Temple and Schur bounds for Ni₃Cu₂ as a ring of 5 with second-neighbour bonds

Sites 1, 2, 4 are Ni²⁺ (s = 1); sites 3, 5 are Cu²⁺ (s = 1/2). H = Σ J Sᵢ·Sⱼ over 10 bonds (model values, cm⁻¹):
J = 20 on 1–3, 1–5, 2–3, 2–4, 2–5, 3–4, 4–5
J = 15 on 1–4
J = 10 on 1–2, 3–5
Bound E(S), the lowest energy of total spin S, and find the ground state's spin.

Bounds are rounded outwards (lower ones down, upper ones up), and the squared elements w and the terms of Schur's sum are rounded up. Errors and differences come from the printed numbers.

With S(…) summing spins, H is H₀ = 10 S₁·S₂ + 10 S₃·S₅ + 20 S(1,2)·S(3,5) + 20 S(1,2,3,5)·S₄ plus V = −5 S₁·S₄. If S(1,2), S(3,5) and S(1,2,3,5) have spins a, b and c, H₀ has Kambe's levels ε = −5 a(a+1) − 5 b(b+1) + 10 S(S+1) − 47.5. Also −5 S₁·S₄ ≥ −5×1×1 = −5.

By Weyl, a sector's nth level is at least its nth ε − 5; ρ is this bound for n = 2. Its first Kambe state has ⟨H⟩ = η ≥ E, where each bond of V adds J × projection factors × the dot product of the groups it joins. V's squared elements w to other states follow from 6j symbols, and only nonzero ones are listed. Temple gives E ≥ η − Σw/(ρ − η) if η < ρ. The Schur complement gives E ≥ L if L < ρ and Σ w/(ε − 5 − L) ≤ η − L.

S = 0, 4 multiplets: (a, b, c) = (2, 1, 1) at ε = −87.5, (1, 1, 1) at −67.5, (0, 1, 1) at −57.5, (1, 0, 1) at −57.5.
  η = −87.5 − 5×(3/4)×(−2) = −80, and ρ = −72.5.
  To (1, 1, 1) at −67.5: w = 5²×5/12 < 10.42
  Temple: E ≥ −80 − 10.42/7.5 ≥ −81.390.
  Schur: L = −81.198 works, as 10.42/8.698 ≤ 1.198 ≤ 1.198.

S = 1, 9 multiplets: (a, b, c) = (2, 1, 1) at ε = −67.5, (2, 1, 2) at −67.5, (2, 0, 2) at −57.5, (1, 1, 0) at −47.5, …
  η = −67.5 − 5×(3/4)×(−1) = −63.75. The lowest ε is degenerate, so Weyl's E ≥ −72.5 stands.

Diagonalization certifies −80.7288 ≤ E(0) ≤ −80.7287. Errors from that upper end, relative to η − E ≈ −80 + 80.7287 = 0.7287, with Schur and Ritz keeping the lowest Kambe states exactly:
  Weyl: ≥ −92.5 (1615%)
  Temple: ≥ −81.390 (91%)
  1 state: ≥ −81.198 (64%), ≤ −80 (100%)
  2 states: ≥ −80.749 (2.8%), ≤ −80.664 (8.9%)

For other spins Weyl gives E(2) ≥ −32.5 from (2, 1, 1), E(3) ≥ 27.5 from (2, 1, 2), E(4) ≥ 107.5 from (2, 1, 3). So S = 0 is lowest, by between −72.5 + 80.7287 = 8.2287 and −63.75 + 80.7288 = 16.9788 cm⁻¹.